A gap by homotopy, when a simple bound is too crude: 5 electrons in 6 orbitals of TiNCl⁻ with its Ti–Cl bond stretched to 3.05 Å

TiNCl⁻, linear at the metal, with its Ti–Cl bond stretched from 2.28 to 3.05 Å. It lies along z. Bond lengths in Å: Ti–N 1.62. We keep 5 electrons in 6 localized ROHF/def2-SVP orbitals of the doublet, and freeze the other 42. Filled in the mean field: 1 = σ(Ti–N), 2 = πy(Ti–N). Half filled: 3 = dxy(Ti). Empty: 4 = πy*(Ti–N), 5 = σ*(Ti–N), 6 = outer hybrid(Ti). Outer orbitals lie beyond the valence shells.
H = Σ h_pq E_pq + ½ Σ (pq|rs) (E_pq E_rs − δ_qr E_ps), where E_pq = a†_p↑ a_q↑ + a†_p↓ a_q↓. It is defined by these rounded integrals, in millihartree, with h_pq = h_qp and (pq|rs) = (qp|rs) = (rs|pq). Any others are small, and are set to zero.
h11 = −2286, h22 = −1917, h33 = −1691, h44 = −1708, h55 = −1684, h66 = −594, h15 = 105, h16 = 250, h24 = 15, h56 = 150
(11|11) = 626, (11|22) = 495, (11|33) = 432, (11|44) = 488, (11|55) = 542, (11|66) = 288, (22|22) = 511, (22|33) = 339, (22|44) = 415, (22|55) = 428, (22|66) = 232, (33|33) = 640, (33|44) = 542, (33|55) = 503, (33|66) = 348, (44|44) = 566, (44|55) = 525, (44|66) = 342, (55|55) = 559, (55|66) = 330, (66|66) = 330
(12|12) = 34, (13|13) = 8, (14|14) = 11, (15|15) = 159, (16|16) = 32, (23|23) = 6, (24|24) = 99, (25|25) = 14, (26|26) = 4, (34|34) = 20, (35|35) = 18, (36|36) = 5, (45|45) = 16, (46|46) = 9, (56|56) = 43
(11|15) = −64, (11|16) = −82, (11|24) = −23, (11|56) = −54, (22|15) = −90, (22|16) = −43, (22|24) = −77, (22|56) = −32, (33|15) = 128, (33|16) = −81, (33|24) = 108, (33|56) = −80, (44|15) = 71, (44|16) = −79, (44|24) = 60, (44|56) = −74, (55|15) = 34, (55|16) = −85, (55|24) = 29, (55|56) = −74, (66|15) = 75, (66|16) = −24, (66|24) = 52, (66|56) = −10
(12|14) = −4, (12|25) = −17, (12|26) = 3, (12|45) = 13, (12|46) = −4, (13|35) = 11, (13|36) = −4, (14|25) = 9, (14|26) = −2, (14|45) = 3, (14|46) = −1, (15|16) = −19, (15|24) = 103, (15|56) = −34, (16|24) = −18, (16|56) = 32, (23|34) = 9, (24|56) = −22, (25|26) = −2, (25|45) = −2, (25|46) = 1, (26|46) = 1, (35|36) = −5, (45|46) = −2

The aim is a proved window on the lowest doublet level of one symmetry, starting from an operator below H whose levels can be written down. The exact low levels and their states were computed first, by diagonalization. No proof relies on them, but they were used to pose the problem, and help to choose the symmetry, where to start, which bounds to try or keep and when to stop. A ket such as |2udu00⟩ is the normalized, spin-adapted configuration with those occupations n1, n2, …, where u and d are single electrons that raise and lower the running spin by ½ (Condon–Shortley phases, creators in orbital order). Numbers are shown rounded, so 0.00 need not be exactly zero, and bounds are rounded outwards. Any number whose inputs aren't all shown comes from unrounded values, and a list of the lowest or largest may stop within a tie.

Setting up
Every term of H conserves the parity of n3 and of n2 + n4. E₁ ≤ E₂ ≤ … are the levels of H on the 49 doublet configurations of 5 electrons with n3 odd and n2 + n4 even.
Measure energies from ⟨22u000|H|22u000⟩ = 2h11 + 2h22 + h33 + (11|11) + (22|22) + 4(11|22) + 2(11|33) + 2(22|33) − 2(12|12) − (13|13) − (23|23) = −2·2286 − 2·1917 − 1691 + 626 + 511 + 4·495 + 2·432 + 2·339 − 2·34 − 8 − 6 = −5520. The mean field of |22u000⟩, F_pq = h_pq + Σ_r n_r [(pq|rr) − ½(pr|rq)], has F11 = −276, F22 = −114, F33 = 157, F44 = 520, F55 = 577, F66 = 755.5 and F56 = −78.5, with the rest at most 0.5 in size.
The lowest diagonal energies:
  |22u000⟩ at 0
  ⟨2udu00|H|2udu00⟩ = F44 − F22 − (22|44) + 1.5(23|23) + ½(24|24) = 520 + 114 − 415 + 1.5·6 + ½·99 = 277.5 (πy → πy*)
  ⟨2uud00|H|2uud00⟩ = F44 − F22 − (22|44) − ½(23|23) + 1.5(24|24) + (34|34) = 520 + 114 − 415 − ½·6 + 1.5·99 + 20 = 384.5
  |u2d0u0⟩ at 402.5

A trial state for E₁
Let ψ be the normalized lowest state in a trial space of selected configurations, with the mean μ (an upper bound), the residual r = (H − μ)ψ and the variance σ² = |r|². Select |22u000⟩. Then μ = 0.0 and σ² = 77700. Adding a configuration f, with residual r and Δ = H_ff − μ, should lower μ by the second-order gain √(Δ²/4 + r²) − Δ/2 ≈ r²/Δ. Each addition cancels its share of σ², but brings new residuals.
Candidates to add:
  |20u200⟩ (πy² → πy*²): r = 99, Δ = 883, gain 11, share 13%
  |uuudd0⟩ (σ πy → πy* σ*): r = 133, Δ = 986, gain 18, share 23%
  |uudud0⟩: r = 47, Δ = 839.5, gain 2.6, share 3%
  |uuddu0⟩: r = 81.4, Δ = 847.5, gain 7.7, share 8.5%
  |uduud0⟩: r = −97, Δ = 825.5, gain 11, share 12%
  |ududu0⟩: r = 56, Δ = 831.5, gain 3.8, share 4%
  |02u020⟩ (σ² → σ*²): r = 159, Δ = 1041, gain 24, share 33%
Add all but |uudud0⟩ and |ududu0⟩, the best five of these for μ. Then μ = −51.58 and σ² = 16300. If the first level is E and the second is at least β > μ, then ⟨(H − E)(H − β)⟩ ≥ 0 gives Temple's bound E ≥ μ − σ²/(β − μ), whose last term is the loss.

Dropping every square
For any occupations ν, put ρ_pp = n_p − ν_p and, for p < q, ρ_pq = E_pq + E_qp. With a and b running over these pairs, H = c + Σ u_a ρ_a + W, where W = ½ Σ (a|b) ρ_a ρ_b and u_pq = h_pq + Σ_r [ν_r (pq|rr) − ½(pr|rq)]. Any part of W with a positive definite matrix is a sum of squares and can be dropped, as in Onsager's argument.
Take ν from |22u000⟩, so that u_pq = F_pq + ½ Σ_r (ν_r − 1)(pr|rq):
  u11 = −276 + ½(626 + 34 − 11 − 159 − 32) = −47
  u22 = −114 + ½(34 + 511 − 99 − 14 − 4) = 100
  u33 = 157 + ½(8 + 6 − 20 − 18 − 5) = 142.5
  u44 = 520 + ½(11 + 99 − 566 − 16 − 9) = 279.5
  u55 = 577 + ½(159 + 14 − 16 − 559 − 43) = 354.5
  u66 = 755.5 + ½(32 + 4 − 9 − 43 − 330) = 582.5
  u15 = 0.5 + ½(−64 − 17 − 3 − 34 − 32) = −74.5
  u24 = −0.5 + ½(−4 − 77 − 60 + 2 − 1) = −70.5
  u56 = −78.5 + ½(−19 − 2 + 2 + 74 + 10) = −46
  u16 = −10
There W has the mean ½ Σ (pq|pq)⟨ρ_pq²⟩ = ½·8 + 11 + 159 + 32 + ½·6 + 99 + 14 + 4 + ½·20 + ½·18 + ½·5 = 347.5, so c = −347.5. The matrix (a|b) is positive definite, by an exact check, so W ≥ 0. That leaves the one-electron operator −596 + Σ u_pq E_pq. Rotating the orbitals within each symmetry to diagonalize u turns its diagonal into −60.9, 75.6, 142.5, 303.9, 359.4 and 591.5. The lowest fillings in this sector:
  221000, one doublet: −596 − 2·60.88 + 2·75.62 + 142.5 = −424.0
  211100, two doublets: −424.02 − 75.62 + 303.88 = −195.8
  121010, two doublets: −424.0 + 60.9 + 359.4 = −3.7
  201200, one doublet: −424.0 − 2·75.62 + 2·303.88 = 32.5
  201020, one doublet: −424.02 − 2·75.6 + 2·359.4 = 143.6
So E₁ ≥ −425, E₂ ≥ −196, E₅ ≥ −4 and E₆ ≥ 32. With β = −196, which isn't above μ, there's no bound yet.

Putting the squares back gradually
Call that one-electron operator B. As V = H − B ≥ 0, every level of H(s) = B + sV rises with s. So start from a level of B that is high enough, and raise s, so that the level below rises towards it. A lower bound on that level there holds for all larger s, which leaves one level fewer to follow (Goerisch's and Plum's homotopy).
The eigenvalues θ₁ ≤ θ₂ ≤ … of H in a trial space of selected configurations (Ritz values) bound the levels from above. Their unit vectors φ_k, with the largest coefficient positive, have residuals r_k = (H − θ_k)φ_k outside that space. Lehmann's bound is Temple's for m states at once. If level m + 1 is at least β > θ_m, then levels 1 to m are at least the eigenvalues, in order, of the matrix L_kl = θ_k δ_kl − r_k·r_l/√((β − θ_k)(β − θ_l)). For every s, select the 44 configurations with at most three electrons moved from |22u000⟩. Each bound is L's top eigenvalue. At each stage, scan all the remaining s up to 1, in steps of 0.02, and take the one with the highest bound plus 15s, which favours long steps. The rows show that s, up to two others near it and the one nearest the estimate. The homotopy was run from each of B's levels 3 to 8, in each of two trial spaces. The run below was picked, among those of at most four stages that raise s at least twice, for a wide gap at a low cost. A run with more stages reached β = 33 (computed).
At s = 0, θ₅ = −3 belongs to 0.71|u2u0d0⟩ + 0.41|u2d0u0⟩ + …, in which ⟨V⟩ = 821. So it should reach β = 32 near s = 35/821 = 0.04. From the scan:
  s = 0: θ₅ = −3.2, L55 = −3.2 − 405/35.2 = −14.7, the other entries lift the top eigenvalue to −3.7, level 5 ≥ −4
  s = 0.02: θ₅ = 13.2, L55 = 13.2 − 193/18.8 = 2.9, the other entries lift the top eigenvalue to 6.9, level 5 ≥ 6
  s = 0.04: θ₅ = 29.3, L55 = 29.32 − 66.2/2.68 = 4.6, the other entries lift the top eigenvalue to 16.97, level 5 ≥ 16
Take s = 0.04, so E₅ ≥ 16. There θ₄ = 17.0 leaves no room for another step, but the same matrix gives E₄ ≥ 4.
At s = 0.04, θ₃ = −162 belongs to 0.71|2uud00⟩ + 0.40|2udu00⟩ + …, in which ⟨V⟩ = 805. So it should reach β = 4 near s = 0.04 + 166/805 = 0.25. From the scan:
  s = 0.24: θ₃ = −32.9, L33 = −32.95 − 15.0/36.95 = −33.4, level 3 ≥ −34
  s = 0.26: θ₃ = −22.8, L33 = −22.8 − 9.04/26.8 = −23.1, level 3 ≥ −24
  s = 0.3: θ₃ = −3.4, L33 = −3.39 − 22.7/7.39 = −6.5, level 3 ≥ −7
  s = 0.34: θ₃ = 14.9, too far
Take s = 0.3, so E₃ ≥ −7.
At s = 0.3, θ₂ = −48 belongs to 0.89|2udu00⟩ − 0.45|2uud00⟩ + …, in which ⟨V⟩ = 409. So it should reach β = −7 near s = 0.3 + 41/409 = 0.40. From the scan:
  s = 0.34: θ₂ = −32.2, L22 = −32.2 − 0.972/25.2 = −32.2, level 2 ≥ −33
  s = 0.4: θ₂ = −9.2, L22 = −9.19 − 2.63/2.19 = −10.4, level 2 ≥ −11
  s = 0.42: θ₂ = −1.8, too far
Take s = 0.4, so E₂ ≥ −11.

Closing the window on E₁
With β = −11, E₁ ≥ −51.58 − 16300/40.6 = −454. From here, aim for a window of at most 5 on E₁.

Improving the trial state for E₁
The largest |r| are 58 on |u0u2d0⟩, 52 on |0uud20⟩ and 48 on |00u220⟩. Totals above each cut:
  above 20: 11 configurations, gain 14, share 91%
  above 10: 17 configurations, gain 15, share 96%
  above 5: 28 configurations, gain 16, share 99.5%
  above 2: 36 configurations, gain 16, share 99.98%
This step's goal is to bring the window on E₁ below 4.6. Of the cuts on |r| that were tried (50, 30, 20, 10 and 5), take the highest that meets the goal. Add all above 5, which takes the trial space from six to 34 configurations. Then μ = −64.93 and σ² = 50.6. So E₁ ≥ −64.93 − 50.6/53.9 = −65.87.

Result
So E₁ lies in [−65.87, −64.93], a window of 0.94. Diagonalization gives E₁ = −64.952 and E₂ = 178 (computed).

A second case: 5 electrons in 5 orbitals of TiNCl⁻ with its Ti–Cl bond stretched to 3.05 Å

TiNCl⁻, linear at the metal, with its Ti–Cl bond stretched from 2.28 to 3.05 Å. It lies along z. Bond lengths in Å: Ti–N 1.62. We keep 5 electrons in 5 localized ROHF/def2-SVP orbitals of the doublet, and freeze the other 42. Filled in the mean field: 1 = σ(Ti–N), 2 = πy(Ti–N). Half filled: 3 = dxy(Ti). Empty: 4 = πy*(Ti–N), 5 = σ*(Ti–N).
Now H has these integrals:
h11 = −2286, h22 = −1917, h33 = −1691, h44 = −1708, h55 = −1684, h15 = 105, h24 = 15
(11|11) = 626, (11|22) = 495, (11|33) = 432, (11|44) = 488, (11|55) = 542, (22|22) = 511, (22|33) = 339, (22|44) = 415, (22|55) = 428, (33|33) = 640, (33|44) = 542, (33|55) = 503, (44|44) = 566, (44|55) = 525, (55|55) = 559
(12|12) = 34, (13|13) = 8, (14|14) = 11, (15|15) = 159, (23|23) = 6, (24|24) = 99, (25|25) = 14, (34|34) = 20, (35|35) = 18, (45|45) = 16
(11|15) = −64, (11|24) = −23, (22|15) = −90, (22|24) = −77, (33|15) = 128, (33|24) = 108, (44|15) = 71, (44|24) = 60, (55|15) = 34, (55|24) = 29
(12|14) = −4, (12|25) = −17, (12|45) = 13, (13|35) = 11, (14|25) = 9, (14|45) = 3, (15|24) = 103, (23|34) = 9, (25|45) = −2

The aim is a proved window on the lowest doublet level of one symmetry, starting from an operator below H whose levels can be written down. Again the exact levels and states were used to pose the problem, and help to choose the symmetry, where to start, which bounds to try or keep and when to stop.

Setting up
Every term of H conserves the parity of n3 and of n2 + n4. E₁ ≤ E₂ ≤ … are the levels of H on the 19 doublet configurations of 5 electrons with n3 odd and n2 + n4 even.
Measure energies from ⟨22u00|H|22u00⟩ = 2h11 + 2h22 + h33 + (11|11) + (22|22) + 4(11|22) + 2(11|33) + 2(22|33) − 2(12|12) − (13|13) − (23|23) = −2·2286 − 2·1917 − 1691 + 626 + 511 + 4·495 + 2·432 + 2·339 − 2·34 − 8 − 6 = −5520. The mean field of |22u00⟩ has F11 = −276, F22 = −114, F33 = 157, F44 = 520 and F55 = 577, with the rest at most 0.5 in size.
The lowest diagonal energies:
  |22u00⟩ at 0
  ⟨2udu0|H|2udu0⟩ = F44 − F22 − (22|44) + 1.5(23|23) + ½(24|24) = 520 + 114 − 415 + 1.5·6 + ½·99 = 277.5 (πy → πy*)
  ⟨2uud0|H|2uud0⟩ = F44 − F22 − (22|44) − ½(23|23) + 1.5(24|24) + (34|34) = 520 + 114 − 415 − ½·6 + 1.5·99 + 20 = 384.5
  |u2d0u⟩ at 402.5, |u2u0d⟩ at 563.5, |20u02⟩ at 768

A trial state for E₁
Select |22u00⟩. Then μ = 0.0 and σ² = 74800.
Candidates to add:
  |20u20⟩ (πy² → πy*²): r = 99, Δ = 883, gain 11, share 13%
  |uuudd⟩ (σ πy → πy* σ*): r = 133, Δ = 986, gain 18, share 24%
  |uuddu⟩: r = 81, Δ = 847.5, gain 7.7, share 9%
  |uduud⟩: r = −97, Δ = 825.5, gain 11, share 13%
  |ududu⟩: r = 56, Δ = 831.5, gain 3.8, share 4%
  |02u02⟩ (σ² → σ*²): r = 159, Δ = 1041, gain 24, share 34%
Add all but |uuddu⟩ and |ududu⟩, the best four of these for μ. Then μ = −48.69 and σ² = 15900.

Dropping every square
Take ν from |22u00⟩, so that u_pq = F_pq + ½ Σ_r (ν_r − 1)(pr|rq):
  u11 = −276 + ½(626 + 34 − 11 − 159) = −31
  u22 = −114 + ½(34 + 511 − 99 − 14) = 102
  u33 = 157 + ½(8 + 6 − 20 − 18) = 145
  u44 = 520 + ½(11 + 99 − 566 − 16) = 284
  u55 = 577 + ½(159 + 14 − 16 − 559) = 376
  u15 = 0.5 + ½(−64 − 17 − 3 − 34) = −58.5
  u24 = −0.5 + ½(−4 − 77 − 60 + 2) = −70
There W has the mean ½ Σ (pq|pq)⟨ρ_pq²⟩ = ½·8 + 11 + 159 + ½·6 + 99 + 14 + ½·20 + ½·18 = 309, so c = −309. The matrix (a|b) is positive definite, by an exact check, so W ≥ 0. That leaves the one-electron operator −596 + Σ u_pq E_pq. Rotating the orbitals within each symmetry to diagonalize u turns its diagonal into −39.2, 78.2, 145.0, 307.8 and 384.2. The lowest fillings in this sector:
  22100, one doublet: −596 − 2·39.24 + 2·78.2 + 145.0 = −373.1
  21110, two doublets: −373.1 − 78.2 + 307.8 = −143.5
  12101, two doublets: −373.1 + 39.24 + 384.24 = 50.4
  20120, one doublet: −373.1 − 2·78.2 + 2·307.8 = 86.1
  20102, one doublet: −373.1 − 2·78.2 + 2·384.24 = 239.0
  11111, five doublets: −373.1 + 39.24 − 78.2 + 307.8 + 384.24 = 280.0
So E₁ ≥ −374, E₂ ≥ −144, E₆ ≥ 86 and E₇ ≥ 239. With β = −144, which isn't above μ, there's no bound yet.

Putting the squares back gradually
For every s, select the 18 configurations with at most three electrons moved from |22u00⟩. The homotopy was run from each of B's levels 3 to 8, in each of two trial spaces. The run below was picked, among those of at most four stages that raise s at least twice, for a wide gap at a low cost.
At s = 0, θ₆ = 86.4 belongs to 0.88|20u20⟩ + 0.37|2uud0⟩ + …, in which ⟨V⟩ = 678. So it should reach β = 239 near s = 152.6/678 = 0.225. From the scan:
  s = 0.14: θ₆ = 180.8, L66 = 180.8 − 309/58.2 = 175.5, level 6 ≥ 175
  s = 0.22: θ₆ = 232.4, L66 = 232.38 − 517.4/6.62 = 154.2, the other entries lift the top eigenvalue to 211.6, level 6 ≥ 211
  s = 0.24: θ₆ = 244.9, too far
Take s = 0.22, so E₆ ≥ 211. There θ₅ = 210.4 leaves no room for another step, but the same matrix gives E₅ ≥ 149.
At s = 0.22, θ₄ = 136 belongs to 0.85|u2d0u⟩ − 0.47|u2u0d⟩ + …, in which ⟨V⟩ = 317. So it should reach β = 149 near s = 0.22 + 13/317 = 0.26. From the scan:
  s = 0.24: θ₄ = 142.1, L44 = 142.12 − 0.000884/6.88 = 142.1, level 4 ≥ 142
  s = 0.26: θ₄ = 148.2, L44 = 148.223 − 0.0138/0.777 = 148.2, level 4 ≥ 148
  s = 0.28: θ₄ = 154.2, too far
Take s = 0.26, so E₄ ≥ 148.
At s = 0.26, θ₃ = 10 belongs to 0.83|2uud0⟩ + 0.43|2udu0⟩ + …, in which ⟨V⟩ = 443. So it should reach β = 148 near s = 0.26 + 138/443 = 0.57. From the scan:
  s = 0.5: θ₃ = 100.6, L33 = 100.6 − 651/47.4 = 86.9, level 3 ≥ 86
  s = 0.54: θ₃ = 113.5, L33 = 113.5 − 837/34.5 = 89.2, level 3 ≥ 89
  s = 0.56: θ₃ = 119.8, L33 = 119.76 − 932.5/28.24 = 86.7, the other entries lift the top eigenvalue to 87.1, level 3 ≥ 87
  s = 0.58: θ₃ = 125.9, L33 = 125.9 − 1030/22.1 = 79.3, the other entries lift the top eigenvalue to 80.4, level 3 ≥ 80
Take s = 0.54, so E₃ ≥ 89.
At s = 0.54, θ₂ = 58 belongs to 0.90|2udu0⟩ − 0.41|2uud0⟩ + …, in which ⟨V⟩ = 292. So it should reach β = 89 near s = 0.54 + 31/292 = 0.65. From the scan:
  s = 0.58: θ₂ = 69.6, L22 = 69.59 − 14.4/19.4 = 68.85, level 2 ≥ 68
  s = 0.62: θ₂ = 80.9, L22 = 80.88 − 19.1/8.12 = 78.5, level 2 ≥ 78
  s = 0.64: θ₂ = 86.4, L22 = 86.44 − 21.8/2.56 = 77.9, the other entries lift the top eigenvalue to 78.0, level 2 ≥ 78
Take s = 0.62, so E₂ ≥ 78.

Closing the window on E₁
With β = 78, E₁ ≥ −48.69 − 15900/126.7 = −175. From here, aim for a window of at most 5 on E₁.

Improving the trial state for E₁
The largest |r| are 61 on |u0u2d⟩, 50 on |uuddu⟩ and 48 on |0uud2⟩. Totals above each cut:
  above 30: five configurations, gain 8.9, share 76%
  above 20: nine configurations, gain 15, share 93%
  above 10: 13 configurations, gain 16, share 99.6%
This step's goal is to bring the window on E₁ below 4.6. Of the cuts on |r| that were tried (50, 30, 20 and 10), take the highest that meets the goal. Add all above 10, which takes the trial space from five to 18 configurations. Then μ = −63.88 and σ² = 78.0. So E₁ ≥ −63.875 − 78.0/142 = −64.43.

Result
So E₁ lies in [−64.43, −63.87], a window of 0.56. Diagonalization gives E₁ = −63.961 and E₂ = 179 (computed).